The monomer–dimer gas on a three-dimensional net with coordination 3 and 5

The infinite net has sites A, B, C and D in each cell (r₁,r₂,r₃). The bonds are A–B, A–B(0,1,0), A–D, A–D(0,−1,0), A–D(0,0,−1), B–C(−1,0,0), C–D, C–D(0,−1,0) and their translates, where a bare letter means cell 0. Dimers cover bonds, no two sharing a site, with activity z = 1. Bound the pressure p = lim (ln Z)/N per site.

Bounds are rounded outwards (lower ones down, upper ones up). Gaps and percentages come from the printed numbers.

By Heilmann–Lieb the matching polynomial's roots are real, with squares x ≤ 4(5 − 1) = 16. So p is the mean of g(x) = ½ ln(1 + x), whose derivatives alternate in sign. By Godsil, ⟨xᵏ⟩ counts closed walks of length 2k on the tree of self-avoiding paths.

From A or D, the paths of 1, 2, … steps number 5, 16, 48, 146, 454, and the closed walks of 2, 4, … steps 5, 5² + 2×2 + 3×4 = 41, 5³ + 2×5×16 + 2×2² + 3×4² + 48 = 389, then 3971 and 42381.
From B or C, the paths of 1, 2, … steps number 3, 10, 36, 110, 330, and the closed walks of 2, 4, … steps 3, 3² + 2×4 + 2 = 19, 3³ + 2×3×10 + 2×4² + 2² + 36 = 159, then 1521 and 15647.
With two rings of 4 bonds per cell, the mean first departs from that on the tree of all non-reversing paths at k = 4: 2750 − 8×2/4 = 2746.

For k = 0, 1, …, the moments mₖ = ⟨xᵏ⟩ begin 1, 4, 30, 274, 2746, 29014, 317169, 3550670. The means of (16 − x)xᵏ begin 12, 34, 206, 1638, 14922, 147055.

A Gauss, Radau or Lobatto rule replaces the spectrum by a few weighted nodes with the same moments up to order K, fixing none, one or both ends of x's range as nodes. The others are the roots of a polynomial that is orthogonal under the weight which vanishes at those ends. The rule integrates a Hermite interpolant of g, whose remainder has one sign, so rules with a node at 0 give lower bounds and the others upper bounds.
K = 1: Lobatto gives (3/4) g(0) + (1/4) g(16), so p ≥ 0.354.
   Gauss gives g(4), so p ≤ 0.805.
K = 2: Radau gives (7/15) g(0) + (8/15) g(15/2), so p ≥ 0.570.
   Radau gives (72/79) g(17/6) + (7/79) g(16) ≈ 0.612 + 0.126, so p ≤ 0.738.
K = 3: Lobatto gives (329/824) g(0) + 0.5645 g(103/17) + (49/1352) g(16) ≈ 0 + 0.5516 + 0.0513, so p ≥ 0.602.
   Gauss, from the roots of x² − 11x + 14, gives 0.6861 g((11 − √65)/2) + 0.3139 g((11 + √65)/2) ≈ 0.310 + 0.370, so p ≤ 0.680.
K = 4: Radau, from the roots of 49x² − 691x + 1826, gives (266/913) g(0) + 0.4956 g(3.522) + 0.2131 g(10.58) ≈ 0 + 0.3739 + 0.2610, so p ≥ 0.634.
   Radau, from the roots of 329x² − 3163x + 3314, gives 0.6269 g(1.197) + 0.3587 g(8.417) + 0.01441 g(16) ≈ 0.2467 + 0.4022 + 0.0204, so p ≤ 0.670.
K = 5: Lobatto, from the roots of 1657x² − 21240x + 48861, gives 0.26288 g(0) + 0.48017 g(3.005) + 0.25120 g(9.814) + 0.0057530 g(16) ≈ 0 + 0.333 + 0.299 + 0.008, so p ≥ 0.640.
   Gauss, from the roots of 266x³ − 4627x² + 19547x − 12262, gives 0.4981 g(0.7571) + 0.3468 g(5.435) + 0.155142 g(11.2022) ≈ 0.1404 + 0.3228 + 0.1941, so p ≤ 0.658.
K = 6: Radau, from the roots of 24524x³ − 506803x² + 2933333x − 4119718, gives 0.21140 g(0) + 0.41765 g(2.0716) + 0.25338 g(6.986) + 0.11757 g(11.61) ≈ 0 + 0.2343 + 0.2632 + 0.1490, so p ≥ 0.6465.
   Radau, from the roots of 411028x³ − 6611141x² + 25026451x − 13522346, gives 0.459957 g(0.6462) + 0.351203 g(4.7741) + 0.1865364 g(10.66414) + 0.00230385 g(16) ≈ 0.11464 + 0.30790 + 0.22912 + 0.00326, so p ≤ 0.6550.

Gaps are relative to the last row's midpoint, p ≈ 0.650, and some odd K are skipped.
K | p ≥ | p ≤ | gap/p
6 | 0.6465 | 0.6550 | 1.3%
7 | 0.6477 | 0.6520 | 0.66%
8 | 0.6492 | 0.6515 | 0.35%
10 | 0.64993 | 0.65054 | 0.094%
12 | 0.65012 | 0.65030 | 0.028%
14 | 0.650178 | 0.650228 | 0.0077%
15 | 0.650184 | 0.650212 | 0.0043%
These rules and 15 exact moments took 3 s. The Mayer series begins 2 − 15/2 + 137/3 − 1373/4 ≈ −303.1, with growing terms. At K = 8, knowing only x ≤ 32 gives p ≤ 0.6518, and having no ceiling p ≤ 0.6520, which multiply the gap by 1.1 and 1.2.

The covered share of the sites is ρ = ⟨zx/(1 + zx)⟩. Its derivatives in x alternate too, and the rules without the top node are Padé approximants. These are the first few.
ρ ≤ 4z/(1 + 4z) = 0.8000
ρ ≥ 8z/(2 + 15z) ≥ 0.4705
ρ ≤ (4z + 14z²)/(1 + 11z + 14z²) ≤ 0.6924
ρ ≥ (196z + 1294z²)/(49 + 691z + 1826z²) ≥ 0.5806
ρ ≤ (1064z + 10528z² + 12262z³)/(266 + 4627z + 19547z² + 12262z³) ≤ 0.6500
K = 15 gives 0.62610 ≤ ρ ≤ 0.62633. The Bethe approximation, which ignores rings, gives p ≈ 0.64978, and that lies 0.062% of p below the lower bound.